The saturation field of the spin-½ Heisenberg cross-coupled ladder with four-spin exchange

Each cell n ∈ ℤ has spins aₙ and bₙ of length ½ (ħ = 1), and

H = H₀ − h Sᶻ_total, with H₀ = Σₙ [aₙ·aₙ₊₁ + bₙ·bₙ₊₁ + 0.75 aₙ·bₙ + 0.5 (aₙ·bₙ₊₁ + bₙ·aₙ₊₁) − 4 (aₙ·aₙ₊₁)(bₙ·bₙ₊₁)].

Bracket h_sat, the least h at which the polarized state is a ground state.

Bounds, and their ratios to the one-magnon threshold h₁, are rounded outwards (lower ones down, upper ones up). Those ratios and the excesses come from the printed numbers.

The polarized state has ⟨H₀⟩ = 2 × 1/4 + 0.75 × 1/4 + 2 × 0.5 × 1/4 − 4 × 1/16 = 0.6875 per cell. A magnon (one spin lowered by a step) of momentum k costs an eigenvalue of h + T, where the Hermitian matrix T has

T_aa = −0.875, T_bb = −0.875, T_ab = 0.375 + 0.5 cos k.

With u = cos k, det(h + T) = (h + 0.5u − 0.5)(h − 0.5u − 1.25). This is h(h − 1.75) at k = 0 and (h − 1)(h − 0.75) at k = π. Over all k, the largest root in h occurs at k = 0. Below it a magnon lowers the energy, so h_sat ≥ h₁ = 1.75, where det(h + T) = −0.25(u − 1)(u + 2.5).

N magnons that change H₀ by E prove h_sat ≥ −E/N. On Bloch sums of the magnon pairs a₁b₁, a₁b₂, a₁a₃ and b₁a₂ with momentum 0, H₀ changes by [[−5, 2, 0, 2], [2, −2.25, 0.25, −1], [0, 0.25, −1.75, 0.25], [2, −1, 0.25, −2.25]], with lowest level at most −7.0939, so h_sat ≥ 3.5469, above h₁. Each row below limits the span from the first magnon to the last, in sites ordered a₁, b₁, a₂, …, which cramps the larger N.

N | greatest span | states | momentum | mean span | h_sat ≥ | above h₁?
2 | 48 | 96 | 0 | 1.4 | 3.55266 | yes
3 | 24 | 552 | 0 | 11.8 | 2.92971 | yes
4 | 16 | 1120 | 0 | 9.9 | 3.45308 | yes
5 | 12 | 990 | 0 | 9.4 | 2.88855 | yes
6 | 12 | 1584 | 0 | 10.1 | 2.90801 | yes

The two magnons favour a₁b₁ (64.5%), a₁b₂ (17.5%) and b₁a₂ (17.5%), with the rest spread over other configurations.

From above, H is the sum of the translates of

K = a₁·a₂ + b₁·b₂ + (3/8) (a₁·b₁ + a₂·b₂) + (1/2) (a₁·b₂ + b₁·a₂) − 4 (a₁·a₂)(b₁·b₂) − h[(1/2) (aᶻ₁ + aᶻ₂ + bᶻ₁ + bᶻ₂)],

whose polarized state lies below all its states with 1, 2, 3 and 4 magnons beyond h ≈ 1.750, 4.4412, 0.583 and 0.000, so h_sat ≤ 4.442. Longer runs of sites, and added terms that cancel between translates, give these upper bounds:

best cluster tried of each length | equal shares | best terms added | excess over 3.55266 | time
a₁…b₂ | 4.442 | 4.442 | 25% | 0.05 s
a₁…a₃ | 4.897 | 3.826 | 7.7% | 0.07 s
b₁…a₄ | 5.570 | 3.5625 | 0.28% | 0.08 s
a₁…a₄ | 4.598 | 3.5609 | 0.23% | 0.1 s
a₁…b₄ | 4.249 | 3.5609 | 0.23% | 0.3 s
a₁…a₅ | 4.406 | 3.55349 | 0.023% | 2 s

So 3.55266 ≤ h_sat ≤ 3.55349, which is 2.0 to 2.1 times h₁. The lower bound comes from the row with N = 2 and greatest span 48, and the upper from the row a₁…a₅, by separate certificates that are not printed.

With coupling g on (aₙ·aₙ₊₁)(bₙ·bₙ₊₁), and 2, 3 and 4 magnons kept within spans of only 32, 16 and 10 sites, which can understate or hide their binding:

g | h₁ | reached at | from 2 to 4 magnons | best upper bound on a₁…b₄
−1 | 2.5 | k = π | 2.6786 (N = 2) | 2.7346
−2 | 2 | k = π | 2.9219 (N = 2) | 2.9506
−6 | 1.75 | k = 0 | 4.2219 (N = 2) | 4.2328
−8 | 1.75 | k = 0 | 4.9029 (N = 2) | 4.9220
−12 | 1.75 | k = 0 | 6.2779 (N = 2) | 6.3182